The mixture A₂₀B in a one-dimensional trap, with contact forces

20 bosons A of mass 2 and one particle B of mass 1 move in ℝ, each with p²/2m + ½mx² (ħ = ω = 1). A pair at distance r has V = 0.05δ(r) for AA and V = −0.2δ(r) for AB. E is the ground-state energy.

Bounds, including those on the pairs' levels, are rounded outwards (lower ones down, upper ones up). The gap and percentages come from the printed numbers.

The total mass is 40 + 1 = 41. Post's identity makes H − 1/2 a sum of pair terms ½wp² + ½kr² + V, with k = mm′/41 and w = (m + m′)²/(41mm′). For gδ(r) the lowest level is η√(wk), where 2Γ(¾ − η/2)/Γ(¼ − η/2) = −γ and γ = g/(w³k)^¼.
pair | number | k | w | √(wk) | γ | η | level ≥
AA | 190 | 4/41 | 4/41 | 0.09756 | 0.5125 | 0.7383 | 0.0720
AB | 20 | 2/41 | 9/82 | 0.07317 | −2.23176 | −2.4429 | −0.1788
So E ≥ 0.5 + 190 × 0.0720 − 20 × 0.1788 = 10.6040.

The internal kinetic energy of A₂₀ can be reshared, since any normalized mix of pᵢ − P/N, pⱼ − P′/N′ and two species' relative momentum is conjugate to r, with P and P′ their total momenta. A share s from N bosons of total mass M gives like pairs w = 4s/M, and n unlike pairs √w = Σ√(s(N − 1)²/Mn) + √((M + M′)²/41MM′n). A gives 0.78 (was 40/41) to AA and 0.22 (was 1/41) to AB (7 ms to optimize).
pair | w, rounded down | √(wk) | γ | η | level ≥
AA | 0.78 × 1/10 ≥ 0.078000 | 0.08723 | 0.6061 | 0.7725 | 0.0673
AB | [√(0.22 × 361/800) + √(41/800)]² ≥ 0.29318 | 0.1196 | −1.0681 | −0.4244 | −0.0508
Now E ≥ 0.5 + 190 × 0.0673 − 20 × 0.0508 = 12.2710.

From above take exp(−½Σar²), with a = 0.077 for AA and 0.12 for AB. A pair has ⟨r²⟩ = (1/2)R and ⟨δ⟩ = 1/√(πR), where R is its resistance in a network of conductances a. Modes within A have stiffness 20 × 0.077 + 1 × 0.12 = 1.66. Energies are rounded up.
pair | R | (1/4)a(1/m + 1/m′) | (1/4)kR | ⟨V⟩ | all such pairs
AA | 2/1.66 ≈ 1.2048 | 0.01925 | 0.02939 | 0.02571 | 14.12650
AB | (19/20)/1.66 + 1/2.400 ≈ 0.9890 | 0.04500 | 0.01207 | −0.11346 | −1.12780
With the centre of mass, E ≤ 13.4987.

So 12.2710 ≤ E ≤ 13.4987. The gap 1.2277 is 17% of the trial state's Σ|⟨V⟩| = 7.15, and resharing closed 58% of Post's. Gaussians of the unrounded widths overshoot the reshared levels by totals of 0.7571 for AA and 0.4705 for AB, leaving 0.0001 for the trial state's extra kinetic energy and rounding. Repulsion wins, as E is above the free 10.5.

Changing only AB gives:
V for AB | A's share to AB | Post | reshared | upper
0.2δ(r) | 0.05 | 15.808 | 15.830 | 17.021
−0.1δ(r) | 0.11 | 13.470 | 13.740 | 14.572
−0.4δ(r) | 0.45 | −0.380 | 8.847 | 11.099